Three-spin clusters in a Heisenberg magnet on a graph of five sites and six bonds

Site i has spin sᵢ and spin vector Sᵢ (ħ = 1). Enclose the lowest eigenvalue E₀ of
  (a) H = 6S₁·S₂ + 6S₁·S₃ + 6S₂·S₃ + 5S₂·S₄ + 5S₃·S₄ + 6S₄·S₅, with all spins 1/2
  (b) H = 2S₁·S₂ + 2S₁·S₃ − S₂·S₃ − S₂·S₄ − S₃·S₄ + S₄·S₅, with all spins 1/2
  (c) H = S₁·S₂ + S₁·S₃ + S₂·S₃ + S₂·S₄ + S₃·S₄ + S₄·S₅, with all spins 1/2

Bounds are rounded outwards (lower ones down, upper ones up). Percentages come from the rounded numbers as printed.

(a) Giving each term its own lowest eigenvalue, E₀ ≥ −51/2. On the doublets of three spins ½, the swaps 2Sᵢ·Sⱼ + ½ act as reflections in mirrors 60° apart. So a cluster with couplings u, v, w has the levels −(u + v + w)/4 ± R/2, with R² = u² + v² + w² − uv − uw − vw, and a quartet at (u + v + w)/4. Split H into these parts:
  6S₁·S₂ + 6S₁·S₃ + 4S₂·S₃ has R² = 36 + 36 + 16 − 36 − 24 − 24 = 4, minimum −5
  2S₂·S₃ + 2S₂·S₄ + 2S₃·S₄ has R² = 4 + 4 + 4 − 4 − 4 − 4 = 0, minimum −3/2
  3S₂·S₄ + 3S₄·S₅ has R² = 9 + 9 − 9 = 9, minimum −3
  3S₃·S₄ + 3S₄·S₅ has R² = 9, minimum −3
The shared terms add up: 4 + 2 = 6 for S₂·S₃; 2 + 3 = 5 for S₂·S₄, S₃·S₄; 3 + 3 = 6 for S₄·S₅. So E₀ ≥ −25/2 = −12.5.

For an upper bound, take −2a + 2b − c, where a = (1,2)(4,5), b = (1,3)(2,4), c = (1,5)(2,3) are products of singlets (↑↓ − ↓↑)/√2, with the free spin up. Between two of them, Sᵢ·Sⱼ is −3/4 or 3/4 times the overlap if their bonds link i to j in an odd or even number of steps, and otherwise 0. So
  ⟨a|H|a⟩ = (3/4)(−6 − 6) = −9
  ⟨a|b⟩ = −1/4, ⟨a|H|b⟩ = (−3/16)(−6 − 6 + 6 − 5 − 5 − 6) = 33/8
  ⟨a|c⟩ = −1/4, ⟨a|H|c⟩ = (−3/16)(−6 + 6 − 6 − 5 + 5 − 6) = 9/4
  ⟨b|H|b⟩ = (3/4)(−6 − 5) = −33/4
  ⟨b|c⟩ = 1/4, ⟨b|H|c⟩ = (3/16)(6 − 6 − 6 − 5 + 5 + 6) = 0
  ⟨c|H|c⟩ = (3/4)(−6) = −9/2
and ⟨H⟩ = [4·(−9) − 8·(33/8) + 4·(9/4) + 4·(−33/4) − 9/2]/[4 − 8·(−1/4) + 4·(−1/4) + 4 − 4·(1/4) + 1] = −65/6 ≤ −10.8333.

Hence −12.5 ≤ E₀ ≤ −10.8333, a gap of 15% of the trial energy's depth below the spectrum's mean (at 0). Numerically (uncertified) E₀ ≈ −10.9437, so the lower bound has 93% of the slack.

(b) Term by term, E₀ ≥ −9/2. Split H into these parts:
  2S₁·S₂ + 2S₁·S₃ − S₂·S₃ has R² = 4 + 4 + 1 − 4 + 2 + 2 = 9, minimum −9/4
  −S₂·S₄ + (1/2)S₄·S₅ has R² = 1 + 1/4 + 1/2 = 7/4, minimum 1/8 − √7/4
  −S₃·S₄ + (1/2)S₄·S₅ has R² = 7/4, minimum 1/8 − √7/4
Here 1/2 + 1/2 = 1 for S₄·S₅. So E₀ ≥ −2 − √7/2 ≥ −3.3229.

For an upper bound, take 4a + 5b + 2c + d, where a = (1,2)(3,5), b = (1,3)(4,5), c = (1,4)(2,3), d = (2,5)(3,4). So
  ⟨a|H|a⟩ = (3/4)(−2) = −3/2
  ⟨a|b⟩ = 1/4, ⟨a|H|b⟩ = (3/16)(−2 − 2 − 1 − 1 − 1 − 1) = −3/2
  ⟨a|c⟩ = −1/4, ⟨a|H|c⟩ = (−3/16)(−2 + 2 + 1 − 1 + 1 + 1) = −3/8
  ⟨a|d⟩ = −1/4, ⟨a|H|d⟩ = (−3/16)(−2 − 2 − 1 + 1 + 1 + 1) = 3/8
  ⟨b|H|b⟩ = (3/4)(−2 − 1) = −9/4
  ⟨b|c⟩ = −1/4, ⟨b|H|c⟩ = (−3/16)(2 − 2 + 1 + 1 − 1 − 1) = 0
  ⟨b|d⟩ = −1/4, ⟨b|H|d⟩ = (−3/16)(2 − 2 + 1 − 1 + 1 − 1) = 0
  ⟨c|H|c⟩ = (3/4)(1) = 3/4
  ⟨c|d⟩ = 1/4, ⟨c|H|d⟩ = (3/16)(−2 + 2 + 1 − 1 + 1 − 1) = 0
  ⟨d|H|d⟩ = (3/4)(1) = 3/4
and ⟨H⟩ = [16·(−3/2) + 40·(−3/2) + 16·(−3/8) + 8·(3/8) + 25·(−9/4) + 4·(3/4) + 3/4]/[16 + 40·(1/4) + 16·(−1/4) + 8·(−1/4) + 25 + 20·(−1/4) + 10·(−1/4) + 4 + 4·(1/4) + 1] = −93/29 ≤ −3.2068.

Hence −3.3229 ≤ E₀ ≤ −3.2068, a gap of 3.6% of the trial energy's depth below the spectrum's mean (at 0). Numerically E₀ ≈ −3.2224, so the lower bound has 87% of the slack.

(c) Term by term, E₀ ≥ −9/2. Split H into these parts:
  S₁·S₂ + S₁·S₃ + (1/2)S₂·S₃ has R² = 1 + 1 + 1/4 − 1 − 1/2 − 1/2 = 1/4, minimum −7/8
  (1/2)S₂·S₃ + (1/2)S₂·S₄ + (1/2)S₃·S₄ has R² = 1/4 + 1/4 + 1/4 − 1/4 − 1/4 − 1/4 = 0, minimum −3/8
  (1/2)S₂·S₄ + (1/2)S₄·S₅ has R² = 1/4 + 1/4 − 1/4 = 1/4, minimum −1/2
  (1/2)S₃·S₄ + (1/2)S₄·S₅ has R² = 1/4, minimum −1/2
Here 1/2 + 1/2 = 1 for S₂·S₃, S₂·S₄, S₃·S₄, S₄·S₅. So E₀ ≥ −9/4 = −2.25.

For an upper bound, take 4a − 3b + 2c, where a = (1,2)(3,4), b = (1,3)(4,5), c = (1,5)(2,3). So
  ⟨a|H|a⟩ = (3/4)(−1 − 1) = −3/2
  ⟨a|b⟩ = −1/4, ⟨a|H|b⟩ = (−3/16)(−1 − 1 + 1 − 1 − 1 − 1) = 3/4
  ⟨a|c⟩ = −1/4, ⟨a|H|c⟩ = (−3/16)(−1 + 1 − 1 + 1 − 1 + 1) = 0
  ⟨b|H|b⟩ = (3/4)(−1 − 1) = −3/2
  ⟨b|c⟩ = 1/4, ⟨b|H|c⟩ = (3/16)(1 − 1 − 1 + 1 − 1 − 1) = −3/8
  ⟨c|H|c⟩ = (3/4)(−1) = −3/4
and ⟨H⟩ = [16·(−3/2) − 24·(3/4) + 9·(−3/2) − 12·(−3/8) + 4·(−3/4)]/[16 − 24·(−1/4) + 16·(−1/4) + 9 − 12·(1/4) + 4] = −27/14 ≤ −1.9285.

Hence −2.25 ≤ E₀ ≤ −1.9285, a gap of 17% of the trial energy's depth below the spectrum's mean (at 0). Numerically E₀ ≈ −1.9516, so the lower bound has 93% of the slack.